A ground-state bootstrap for a spin-½ chain with XX, X and Z terms

Each site n ∈ ℤ has a spin ½, with Pauli matrices Xₙ, Yₙ, Zₙ, and

H = Σₙ [XₙXₙ₊₁ − 1.5 Xₙ + 1.5 Zₙ].

Without a trial state, bound ⟨YₙYₙ₊₁⟩ and the energy per site, e, in every translation-invariant ground state.

Bounds are rounded outwards (lower ones down, upper ones up). Widths and percentages come from the printed bounds.

A ground state is stationary and no local operator A can lower its energy, so ⟨[H, A]⟩ = 0 and ⟨A†[H, A]⟩ ≥ 0. Here

[H, Xₙ] = 2i(1.5Yₙ),
[H, Yₙ] = 2i(−1.5Xₙ − 1.5Zₙ + Xₙ₋₁Zₙ + ZₙXₙ₊₁),
[H, Zₙ] = 2i(1.5Yₙ − Xₙ₋₁Yₙ − YₙXₙ₊₁).

A semidefinite program over locally translation-invariant density matrices on three spins gives only ⟨YₙYₙ₊₁⟩ ≥ −1. Each line adds one equation, or the real part of one inequality, rescaled and with its strings translated to the origin. It was picked for its gain and brevity, from up to 12 violated ones tried at that step. Its value at the previous optimum and the program's new bound follow. Any last steps that gained almost nothing are left out.
- A = 2X₁ − iY₁ + iY₂: ⟨3X₁ − 11Z₁ − X₁X₂ + 3X₁Z₂ + 3Y₁Y₂ − 2Z₁Z₂ − 2X₁Z₂X₃⟩ ≥ 6 (was −3.00), and now ⟨YₙYₙ₊₁⟩ ≥ −0.525.
- A = X₁Y₂: ⟨2Z₁ − 3X₁X₂ − 3X₁Z₂ + 3Y₁Y₂ + 2X₁Z₂X₃⟩ = 0 (was −3.61), and now ⟨YₙYₙ₊₁⟩ ≥ −0.200.
- A = 2X₁ − 2iY₁ + Z₁: ⟨37X₁ − 30Z₁ − 20X₁X₂ + 4X₁Z₂ + 4Z₁X₂⟩ ≥ 36 (was 30.63), and now ⟨YₙYₙ₊₁⟩ ≥ 0.112.

Starting afresh from ⟨YₙYₙ₊₁⟩ ≤ 1:
- A = 2X₂ − 2iY₂ − X₁Z₂: ⟨27X₁ − 31Z₁ − 26X₁X₂ + 6X₁Z₂ − 6Y₁Y₂ − 8X₁X₃ − 4X₁Z₂X₃⟩ ≥ 32 (was −6.00), and now ⟨YₙYₙ₊₁⟩ ≤ 0.550.
- A = Y₁X₂: ⟨2Z₁ − 3X₁X₂ + 3Y₁Y₂ − 3Z₁X₂ + 2X₁Z₂X₃⟩ = 0 (was 2.33), and now ⟨YₙYₙ₊₁⟩ ≤ 0.350.
- A = Y₁: ⟨3X₁ + 3Z₁ − 2X₁Z₂ − 2Z₁X₂⟩ = 0 (was −2.74), and now ⟨YₙYₙ₊₁⟩ ≤ 0.298.
- A = X₁Y₂X₃: ⟨2X₁Z₂ + 2Z₁X₂ − 3X₁X₂X₃ + 3X₁Y₂Y₃ − 3X₁Z₂X₃ + 3Y₁Y₂X₃⟩ = 0 (was 0.98), and now ⟨YₙYₙ₊₁⟩ ≤ 0.285.

Starting afresh from e ≤ 2.818:
- A = 2Y₁ − Y₁X₂ − 2iZ₁X₂: ⟨75X₁ − 30Z₁ − 48X₁X₂ + 12X₁Z₂ + 12Z₁X₂ − 16X₁X₃ + 8X₁X₂X₃⟩ ≥ 28 (was −148.60), and now e ≤ 0.127.
- A = 2X₁X₂ − iX₁Y₂ − Z₁X₂: ⟨27Z₁ + 8X₁X₂ + 7X₁Z₂ − 3Y₁Y₂ + 4Z₁X₂ + 9Z₁Z₂ + 2X₁Z₂Z₃ + 2Y₁Y₂X₃⟩ ≤ −12 (was 26.72), and now e ≤ −0.602.
- A = 2X₁ − 2iY₁ − X₁Z₂: ⟨15X₁ − 15Z₁ − 20X₁X₂ − 8Y₁Y₂ + 12Z₁Z₂⟩ ≥ 24 (was 2.66), and now e ≤ −1.172.

The state may be averaged over complex conjugation and over the Pauli strings that commute with H, which settles many equations. With the remaining ones that fit the window (for single strings A within it), and the inequalities of all A on k adjacent spins, the bounds are as follows. Widths are those of e, relative to the estimate |e| ≈ 1.91839 from the trial state below.

spins | k | equations | ⟨YₙYₙ₊₁⟩ | e | width / |e| | time
3 | 2 | 6 | 0.167 to 0.237 | −1.931 to −1.864 | 3.5% | 0.09 s
4 | 3 | 28 | 0.2206 to 0.2229 | −1.9242 to −1.9154 | 0.46% | 0.8 s
5 | 3 | 120 | 0.2208 to 0.2231 (unconverged) | −1.91940 to −1.9162 | 0.17% | 3 s
6 | 3 | 496 | 0.2209 to 0.2221 | −1.9191 to −1.9180 | 0.057% | 47 s

A matrix-product state of bond dimension 8 has ⟨YₙYₙ₊₁⟩ = 0.2217 and proves e ≤ −1.91839. On five spins:

conditions | ⟨YₙYₙ₊₁⟩
equations only | −0.471 to 0.496
equations, k = 1 | 0.127 to 0.241
equations, k = 2 | 0.181 to 0.226
equations, k = 3 | 0.2208 to 0.2231 (unconverged)
e ≤ −1.91839 only | 0.196 to 0.244
equations, k = 3, e ≤ −1.91839 | 0.2208 to 0.2220

On five spins positivity alone gives e ≥ −1.91975, and commutators raise that to −1.91940, closing about 26% of its gap to −1.91839. Without a trial state, the best bounds are 0.2209 ≤ ⟨YₙYₙ₊₁⟩ ≤ 0.2221 and −1.9191 ≤ e ≤ −1.9180. They come from the first table's row for six spins. The programs' certificates are not printed.